First stop band for sound in a laminate of four layers

Longitudinal waves cross an infinite laminate of period 1, obeying −(p u′)′ = λ w u with λ = (2πν)². Its layers have thicknesses d = 0.4, 0.3, 0.2 and 0.1, moduli p = 50, 1, 1 and 10, and densities w = 2, 12, 2 and 1.5. Bound the frequencies ν₁ and ν₂ at the edges of the first gap.

Bounds are rounded outwards (lower ones down, upper ones up). Percentages come from the printed numbers, and those after “at least” are rounded down.

The edges are the two lowest antiperiodic eigenvalues λⱼ = 1/xⱼ, and by Hadamard's theorem the period's transfer matrix has (2 + tr T)/4 = Π(1 − λxⱼ). A layer with r = d/p, m = wd and φ² = λrm multiplies (u, pu′) by [[cos φ, r sin φ/φ], [−λm sin φ/φ, cos φ]]. The running product T is a power series with exact rational coefficients, shown here cut short and rounded:

through layer | r | m | T₁₁ | T₁₂ | T₂₁ | T₂₂
1 | 0.008 | 0.8 | 1 − 0.0032λ + 1.7067×10⁻⁶λ² | 0.008 − 8.5333×10⁻⁶λ | −0.8λ + 0.00085333λ² | 1 − 0.0032λ + 1.7067×10⁻⁶λ²
2 | 0.3 | 3.6 | 1 − 0.7832λ + 0.093786λ² | 0.308 − 0.059289λ | −4.4λ + 1.0924λ² | 1 − 0.572λ + 0.055544λ²
3 | 0.2 | 0.4 | 1 − 1.7032λ + 0.35559λ² | 0.508 − 0.18868λ | −4.8λ + 1.5870λ² | 1 − 0.7352λ + 0.10405λ²
4 | 0.01 | 0.15 | 1 − 1.7520λ + 0.37275λ² | 0.518 − 0.19641λ | −4.95λ + 1.8461λ² | 1 − 0.81215λ + 0.13292λ²

The full, unrounded product has
(2 + tr T)/4 ≈ 1 − 0.641025 λ + 0.126417 λ² − 0.00938601 λ³ + 0.000361875 λ⁴ − 8.54039×10⁻⁶ λ⁵ + …

The xⱼ are the Green's operator's eigenvalues, all positive, and Newton's identities give its traces sₙ = Σ xⱼⁿ:
s₁ = Σr Σm/4 = 0.518×4.95/4 = 0.641025
s₂ ≈ 0.641025 s₁ − 0.126417 × 2 ≈ 0.158079
s₃ ≈ 0.641025 s₂ − 0.126417 s₁ + 0.00938601 × 3 ≈ 0.0484542
s₄ ≈ 0.641025 s₃ − 0.126417 s₂ + 0.00938601 s₁ − 0.000361875 × 4 ≈ 0.0156456
s₅ ≈ 0.641025 s₄ − 0.126417 s₃ + 0.00938601 s₂ − 0.000361875 s₁ + 8.54039×10⁻⁶ × 5 ≈ 0.00519825

Since x₁ ≤ s₁, ν₁ ≥ 0.198 (Lyapunov, Krein). The ratio sₙ/sₙ₋₁ bounds x₁ from below, being a weighted mean of the xⱼ. Likewise the roots of (s₃ − xs₂)(s₅ − xs₄) = (s₄ − xs₃)² are Ritz values, and bound x₁ and x₂ from below. From these s₂ to s₅, x² − 0.50736x + 0.056543 ≈ 0, so x₁ ≥ 0.34205 and x₂ ≥ 0.165. Each leaves less of s₅ for the other: x₁⁵ + x₂⁵ ≤ s₅, with x₂ ≤ x₁, gives x₁ ≤ 0.34762 and x₂ ≤ 0.221. The exact traces confirm all four. Without rounding, in terms of ν = 1/(2π√x), and ending at other traces, against a true gap of about 0.09227 (uncertified, from the roots of 2 + tr T):

last trace | ν₁ | ν₂ | share of the gap proved
1 | ≥ 0.198 | ≥ 0.281 | none
2 | [0.252, 0.321] | ≥ 0.300 | none
3 | [0.263, 0.288] | ≥ 0.306 | 19.5%
4 | [0.267, 0.279] | [0.315, 0.634] | 39.0%
5 | [0.2699, 0.2722] | [0.339, 0.392] | 72.4%
6 | [0.27061, 0.27084] | [0.3574, 0.3669] | 93.8%
7 | [0.270692, 0.270712] | [0.3620, 0.3636] | 98.9%
8 | [0.2706991, 0.2707009] | [0.36281, 0.36307] | 99.8%
9 | [0.2706996, 0.2706999] | [0.362944, 0.362985] | 99.97%

Nine traces take 40 ms and forbid 0.2706999 < ν < 0.362944, a band 29% as wide as its central frequency. By their upper bounds, the two edges supply at least 53% and 29% of s₁, and 85% and 14% of s₃. The travel time is Σ√(rm) ≈ 0.0800 + 1.04 + 0.283 + 0.0387, so Bragg's condition gives ν ≈ 0.347, inside the gap.